Bazley's bounds for Hooke's atom

Two electrons in ℝ³ have H = ½(p₁² + p₂² + r₁² + r₂²) + V in oscillator units, with V = 0.8/r at distance r. In atomic units that is ω = 25/16. E is the lowest level with relative angular momentum 0 (a singlet) and an unexcited centre of mass.

Bounds are rounded outwards (lower ones down, upper ones up). Gaps and other percentages come from the printed numbers.

Write the state as f(r) times the free exp(−r²/4). On f, H = 3 + K + V, and means ⟨…⟩ have the weight r² exp(−r²/2). Here Krᵏ = k rᵏ − k(k + 1) rᵏ⁻², so Kr² = −6 + 2r² and Kr⁴ = −20r² + 4r⁴. ⟨Krᵏ⟩ = 0 and ⟨r⟩ = μ = 2√(2/π) ≈ 1.595769 give ⟨r⁻¹⟩ = (1/2)μ, ⟨r²⟩ = 3, ⟨r³⟩ = 4μ, ⟨r⁴⟩ = 15, ⟨r⁵⟩ = 24μ, ⟨r⁶⟩ = 105, ⟨r⁷⟩ = 192μ, ⟨r⁸⟩ = 945 and ⟨r⁹⟩ = 1920μ.

K has eigenfunctions f₀ = 1, f₁ = 1 − (1/3)r² and f₂ = 1 − (2/3)r² + (1/15)r⁴, at 0, 2 and 4, and ⟨f₁²⟩ = ⟨1 − (2/3)r² + (1/9)r⁴⟩ = 1 − 2 + 5/3 = 2/3 and ⟨f₂²⟩ = ⟨1 − (4/3)r² + (26/45)r⁴ − (4/45)r⁶ + (1/225)r⁸⟩ = 1 − 4 + 26/3 − 28/3 + 21/5 = 8/15. If P projects on the first n, Schwarz's inequality gives Bazley's V ≥ P(PV⁻¹P)⁻¹P. K plus this smaller operator is an n × n matrix with all other levels untouched, so its levels are lower bounds. V⁻¹ = r/0.8 needs
⟨f₀|r|f₀⟩ = ⟨r⟩ = μ
⟨f₀|r|f₁⟩ = ⟨r − (1/3)r³⟩ = μ − (4/3)μ = −(1/3)μ
⟨f₁|r|f₁⟩ = ⟨r − (2/3)r³ + (1/9)r⁵⟩ = μ − (8/3)μ + (8/3)μ = μ
⟨f₀|r|f₂⟩ = ⟨r − (2/3)r³ + (1/15)r⁵⟩ = μ − (8/3)μ + (8/5)μ = −(1/15)μ
⟨f₁|r|f₂⟩ = ⟨r − r³ + (13/45)r⁵ − (1/45)r⁷⟩ = μ − 4μ + (104/15)μ − (64/15)μ = −(1/3)μ
⟨f₂|r|f₂⟩ = ⟨r − (4/3)r³ + (26/45)r⁵ − (4/45)r⁷ + (1/225)r⁹⟩ = μ − (16/3)μ + (208/15)μ − (256/15)μ + (128/15)μ = μ.
Normalized, V⁻¹ ≈ [[1.995, −0.8143, −0.1821], [−0.8143, 2.992, −1.115], [−0.1821, −1.115, 3.740]], which is inverted before rounding.
n = 1 gives the level 0.8/(μ) ≈ 0.501 < 2, so E − 3 ≥ 0.501.
For n = 2, inverting and adding K gives [[0.564, 0.153], [0.153, 2.376]], with lowest eigenvalue 1.47 − √(0.906² + 0.153²) ≈ 0.551 < 4, so E − 3 ≥ 0.551.
For n = 3, inverting and adding K gives [[0.5875, 0.1919, 0.0858], [0.1919, 2.4387, 0.1401], [0.0858, 0.1401, 4.3133]], with lowest eigenvalue 0.566 < 6, so E − 3 ≥ 0.566.

From above, ⟨1/r − (1/3)r⟩ = (1/2)μ − (1/3)μ = (1/6)μ and ⟨1/r − (2/3)r + (1/9)r³⟩ = (1/2)μ − (2/3)μ + (4/9)μ = (5/18)μ give the Ritz matrix [[0.638, 0.261], [0.261, 2.532]], with lowest eigenvalue 1.585 − √(0.947² + 0.261²) ≈ 0.603. Here are the bounds on E − 3, with gaps relative to V's shift of this level, about 0.594.
n | lower | upper | gap
1 | 0.501 | 0.639 | 23%
2 | 0.551 | 0.604 | 8.9%
4 | 0.573 | 0.597 | 4.0%
8 | 0.584 | 0.595 | 1.9%
16 | 0.5891 | 0.5941 | 0.84%
32 | 0.5915 | 0.5939 | 0.40%
The last step divides the gap by 0.84/0.40 ≈ 2.1 ≈ 2^1.1, and 94% of the rest is the lower bound's, measured from the middle of the final enclosure. Even functions miss the cusp f′(0)/f(0) = 2/5. Inner projections and Rayleigh–Ritz on 6 powers of r, odd ones included (20 ms), give 0.593754688 ≤ E − 3 ≤ 0.593754744. Altogether 3.593754688 ≤ E ≤ 3.593754744.